An electron in a tetragonal nanocrystal with 24 facets

In nm, the crystal is cut out by x + y + z ≤ 6, 2x + z ≤ 11 and x + 2z ≤ 10, with their images under all sign changes and the exchange of x and y. Bound the lowest eigenvalue λ of the continuum −∇² with hard walls, and the confinement energy 38.1λ/m meV for an effective mass of m = 0.25 electron masses.

Bounds are rounded outwards (lower ones down, upper ones up). Gaps, percentages and energies in meV come from the printed bounds.

facet | copies | corners | area | distance from (0, 0, 0) | copies×area/distance
x + y + z = 6 | 8 | (5, 0, 1), (11/2, 1/2, 0), (1/2, 11/2, 0), (0, 5, 1), (0, 2, 4), (2/3, 2/3, 14/3), (2, 0, 4) | 97√3/6 | 2√3 | 194/3
2x + z = 11 | 8 | (11/2, −1/2, 0), (11/2, 1/2, 0), (5, 0, 1) | √5/4 | 11√5/5 | 10/11
x + 2z = 10 | 8 | (2/3, −2/3, 14/3), (2, 0, 4), (2/3, 2/3, 14/3), (0, 0, 5) | 2√5/3 | 2√5 | 8/3

The volume is 776/3 + 22/3 + 160/9 = 2554/9, and a ball of that volume has a lower level (Faber–Krahn), so λ ≥ 0.5938. A trial state that is constant on scaled copies of the surface gives λ ≤ π²Σ(area/distance)/(3×volume) ≈ π²×68.242/(3×283.78), at most 0.7912.

The section at height z or −z has the area S = 71 − 22z + z² for 0 ≤ z ≤ 1, 72 − 24z + 2z² for 1 ≤ z ≤ 4, 8 + 8z − 2z² for 4 ≤ z ≤ 14/3 and 400 − 160z + 16z² for 14/3 ≤ z ≤ 5. By Faber–Krahn in the plane it costs at least V = (2.4048255…)²π/S, so the lowest level of −f″ + Vf is a lower bound. With each slab's least V, integrate −f″ + Vf = 0.537f downwards from f(5) = 0:

down to z | largest S | V ≥ | −f′/f
4.75 | 1.000 | 18.1 | 5.37
4.5 | 3.500 | 5.19 | 2.89
4.25 | 5.875 | 3.09 | 2.07
4 | 8.000 | 2.27 | 1.66
3.75 | 10.13 | 1.79 | 1.40
3.5 | 12.50 | 1.45 | 1.21
3.25 | 15.13 | 1.20 | 1.06
3 | 18.00 | 1.00 | 0.929
2.75 | 21.125 | 0.860 | 0.820
2.5 | 24.50 | 0.741 | 0.723
2.25 | 28.13 | 0.645 | 0.635
2 | 32.00 | 0.567 | 0.555
1.75 | 36.13 | 0.502 | 0.479
1.5 | 40.50 | 0.448 | 0.408
1.25 | 45.13 | 0.402 | 0.340
1 | 50.00 | 0.363 | 0.273
0.75 | 55.06 | 0.329 | 0.206
0.5 | 60.25 | 0.301 | 0.140
0.25 | 65.56 | 0.277 | 0.072
0 | 71.00 | 0.255 | 0.00098

With no node and f still growing at the middle, λ ≥ 0.537. Among states even under x → −x, y → −y and z → −z, Liu's Crouzeix–Raviart bound (7818 faces) puts the first two levels above 0.623 and 1.67. Given the second, Lehmann–Goerisch turns each Ritz upper bound into a lower one, here with polynomials on 66 tetrahedra:

degree | functions | lower | upper | gap/upper | time
2 | 103 | 0.6533 | 0.6610 | 1.2% | 20 ms
3 | 330 | 0.65615 | 0.65639 | 0.037% | 40 ms
4 | 762 | 0.656242 | 0.656278 | 0.0055% | 0.1 s
6 | 2505 | 0.6562576 | 0.6562624 | 0.00073% | 0.6 s

With 0.6562576 ≤ λ ≤ 0.6562624, the energy is 100.013 to 100.015 meV, of which Faber–Krahn proves 90% and the slices 82%. The lowest level that is odd under x → −x lies in [1.31940, 1.31951], by the same method, so it is 101.06 to 101.08 meV higher. The lowest level that is odd under z → −z lies in [1.32294, 1.32320], by the same method, so it is 101.60 to 101.65 meV higher.